The transverse-field Ising model on a gyroelongated square bipyramid, at Γ = 2

With Pauli matrices on 10 sites, H = C − Γ Σ Xᵢ and C = Σ J ZᵢZⱼ over 24 bonds:
J = −1 on the path 1–2–…–8, 1–4, 1–5, 1–6, 1–9, 2–6, 2–7, 2–9, 3–7, 3–8, 3–9, 4–8, 4–9, 5–8, 5–10, 6–10, 7–10, 8–10
Bound the lowest energy E₀.

Bounds are rounded outwards (lower ones down, upper ones up), and the values g(b) are rounded down before they are summed. Errors come from the printed bounds.

C is least, −24, in 2 configurations, such as all up. So −24 − 10×2 = −44 ≤ E₀ ≤ −24. Give each site half of its bonds' energy, of size at most ½Σ|J|. Xᵢ anticommutes with that, so E₀ ≥ −2×√(2² + 2²) − 8×√(2² + 2.5²) ≥ −31.270.

No off-diagonal element is positive, so E₀ ≥ min Hψ/ψ over configurations, for any ψ > 0 (Barta). Take ψ = r^(C/2) with r = 0.757. If flipping site i raises C by 2bᵢ, then Hψ/ψ = Σ g(bᵢ) with g(b) = −b/2 − 2×0.757ᵇ, which is at least −2.998 at b = 5, −2.657 at 4, −2.368 at 3, −2.147 at 2, −2.014 at 1, −2 at 0, −2.143 at −1, −2.491 at −2, −3.111 at −3, −4.091 at −4, −5.546 at −5. The worst configuration at each value of C:
C | configurations | down spins of the worst | Hψ/ψ
−24 | 2 | {} | 8g(5) + 2g(4) ≥ −29.298
−16 | 4 | {9} | 4g(5) + g(4) + 4g(3) + g(−4) ≥ −28.212
−14 | 16 | {1} | 3g(5) + g(4) + 4g(3) + g(2) + g(−5) ≥ −28.816
−10 | 16 | {1,9} | 2g(5) + g(4) + 3g(3) + 2g(1) + g(−2) + g(−3) ≥ −25.387
−8 | 52 | {1…8} | 8g(3) + 2g(−4) ≥ −27.126
−6 | 64 | {5,9} | g(5) + 4g(3) + g(2) + 2g(1) + g(−4) + g(−5) ≥ −28.282
−4 | 112 | {1,3} | g(4) + 4g(3) + 2g(1) + g(0) + 2g(−5) ≥ −29.249
−2 | 128 | {1…7} | 3g(3) + 4g(1) + g(−2) + g(−3) + g(−4) ≥ −24.853
0 | 132 | {2,5,9} | 2g(3) + g(2) + 3g(1) + g(−1) + g(−2) + g(−3) + g(−5) ≥ −26.216
2 | 176 | {1,3,5} | g(3) + g(2) + 3g(1) + g(0) + g(−1) + 2g(−3) + g(−5) ≥ −26.468
4 | 176 | {5,7,9} | 6g(1) + g(0) + g(−4) + 2g(−5) ≥ −29.267
6 | 112 | {1,5,7,9} | 2g(1) + g(0) + 4g(−1) + g(−2) + g(−3) + g(−5) ≥ −25.748
8 | 34 | {5…9} | 8g(−1) + 2g(−4) ≥ −25.326
So Barta's bound is E₀ ≥ −29.298.

The eigenvector certifies −28.25971 ≤ E₀ ≤ −28.25970. It has mean X ≈ 0.44, and weight ≈ 0.62 on the 2 minima of C. Optimized Barta and Rayleigh bounds, with sizes counted after symmetry, and errors from that upper end relative to the 4.2597 that it gains below −24:
  log ψ ∝ C (1 parameter): −29.286 (24%) and −27.829 (10%)
  a weight per bond (3 parameters): −29.279 (24%) and −27.831 (10%)
  + ZᵢZⱼ at distance 2 (6 parameters): −28.793 (13%) and −28.108 (3.6%)
  + all ZᵢZⱼ (7 parameters): −28.756 (12%) and −28.111 (3.5%)
  + any function of each bᵢ (12 parameters): −28.326 (1.6%) and −28.2511 (0.20%)
Minimizing ⟨H⟩ subject only to ⟨O†O⟩ ≥ 0 needs no enumeration. It gives −28.759 (12%; 23 moments) with O spanned by 1 and single Paulis, −28.759 (12%; 54 moments) with bond ZZ too and −28.311 (1.2%; 349 moments, 0.7 s) with all bond strings.

The two simple lower bounds at other fields, each retuned:
Γ | anticommutation ≥ | r | Barta ≥ | E₀ ≤
0.25 | −24.14 | 0.49 | −24.09 | −24.06
1 | −26.02 | 0.647 | −25.26 | −25.05
3 | −38.46 | 0.8254 | −35.99 | −34.00
10 | −102.86 | 0.9479 | −101.40 | −100.67